A moment hierarchy for spins 1 on a triangulated polyhedron with 16 vertices

All 16 sites have spin s = 1. H = Σ J Sᵢ·Sⱼ over 42 bonds:
J = 1 on the path 1–2–…–16, 1–3, 1–4, 1–5, 2–5, 2–6, 3–6, 3–9, 4–7, 4–8, 4–9, 5–7, 6–9, 6–10, 7–10, 7–11, 8–11, 8–13, 8–15, 9–13, 10–12, 10–13, 11–15, 11–16, 12–14, 12–16, 13–15, 14–16
It has 4.3×10⁷ states and 8 site symmetries. Enclose its ground-state energy E₀.

Bounds are rounded outwards (lower ones down, upper ones up). Gaps and percentages come from the printed bounds.

Luttinger–Tisza. As a matrix, J + diag(μ) ⪰ 0 for μ = 1.46 on {1,2,14,16}, 2.77 on {3,5,12,15}, 2.61 on {4,6,11,13} and 2.89 on {7,8,9,10}. Then H + ½Σ μSᵢ² is a sum of squares, and E₀ ≥ −½Σ μ s(s+1) = −½(4×1.46×2 + 4×2.77×2 + 4×2.61×2 + 4×2.89×2) ≥ −38.920. With s² instead, unentangled states have ⟨H⟩ ≥ −19.460.

Or split H into solvable pieces and their symmetry images, and add up the minima. S(A) sums the spins on the sites A:
  0.25 S(1,2,3)² ≥ 0; likewise S(1,2,5)², S(12,14,16)² and S(14,15,16)²
  0.25 S(1,3,4)² ≥ 0 [8 images]
  0.25 S(3,4,9)² ≥ 0 [8 images]
  0.25 S(4,7,8)² ≥ 0 [8 images]
Pairs in several pieces get their full J: 2×0.5 = 1 on 1–2, 1–3, 1–4, 3–4, 3–9, 4–7, 4–8, 7–8 (and pairs equivalent by symmetry). Subtract the squares' s(s+1) terms, 21×2 = 42. So E₀ ≥ −42.

Singlets on 1–5, 2–3, 4–7, 6–10, 8–15, 9–13, 11–16, 12–14 give E₀ ≤ −8×2 = −16.

Matrix-product states of spin 0 keeping 10, 30, 100 and 300 multiplets (7 s) certify E₀ ≤ −25.994, −26.201, −26.216 and −26.216. From below, minimize ⟨H⟩ over moments that obey ⟨O†O⟩ ≥ 0 for O in a growing span of operators, and two commutator conditions that any ground state meets. Quadratics are Sᵢ·Sⱼ, Sᵢ×Sⱼ and the symmetric traceless tensors SᵢᵃSⱼᵇ (also with i = j). Gaps are relative to the best trial energy, −26.216:
  the identity and the 16 spins, which is Luttinger–Tisza with the best μ (26 moments, <0.1 s): E₀ ≥ −38.811, gap 48%
  + quadratics on the 42 bonds (426 moments, 0.2 s): E₀ ≥ −28.207, gap 7.6%
  + quadratics on 88 pairs within distance 2 (995 moments, 1 s): E₀ ≥ −27.670, gap 5.5%
  + quadratics on all 120 pairs (1112 moments, 2 s): E₀ ≥ −27.630, gap 5.4%
  + ⟨[H, Sᵢ·Sⱼ×Sₖ]⟩ = 0 (1112 moments, 2 s): E₀ ≥ −27.605, gap 5.3%
  + ⟨[O†, [H, O]]⟩ ≥ 0 (1112 moments, 9 s): E₀ ≥ −27.358, gap 4.4%
So −1.7099 ≤ E₀/16 ≤ −1.6385. Entanglement gains at least −19.46 + 26.216 = 6.756, and the enclosure's width, 1.142, is 17% of that.

The quadratics gain 11.181 in reaching −27.630. That bound falls to −28.990 (12% of the gain lost) without Sᵢ·Sⱼ, falls to −33.828 (55% of the gain lost) without Sᵢ×Sⱼ and falls to −27.652 (under 1% of the gain lost) without the tensors.

Uncertified mean ⟨Sᵢ·Sⱼ⟩ in the last relaxation (trial state in brackets), for 50 of the 120 pairs:
  distance 1: −0.722 (−0.874) on 2 pairs like 1–2, −0.746 (−0.737) on 8 pairs like 1–3, −0.406 (−0.023) on 4 pairs like 1–4, −0.779 (−0.907) on 8 pairs like 3–4, −0.519 (−0.228) on 4 pairs like 3–9, −0.563 (−0.666) on 8 pairs like 4–7, −0.586 (−0.528) on 4 pairs like 4–8
  distance 2: 0.554 (0.475) on 4 pairs like 1–6
  distance 3: −0.629 (−0.440) on 4 pairs like 1–10
  distance 4: 0.298 (0.066) on 4 pairs like 1–12
The pieces' gap of 60% arises as the trial state's unrounded correlations give 0.25 S(1,2,3)² ≈ 0.33 against 0, 0.25 S(1,3,4)² ≈ 0.67 against 0, 0.25 S(3,4,9)² ≈ 0.60 against 0 and 0.25 S(4,7,8)² ≈ 0.54 against 0.

With ⟨H⟩ at most the trial energy, quadratics and commutators certify that in any ground state ⟨Sᵢ·Sⱼ⟩, averaged over the 4 pairs like 1–4, is in [−1.278, 0.379], which leaves its sign open. Likewise S(S+1) ≤ 5.7, so the total spin is at most 1.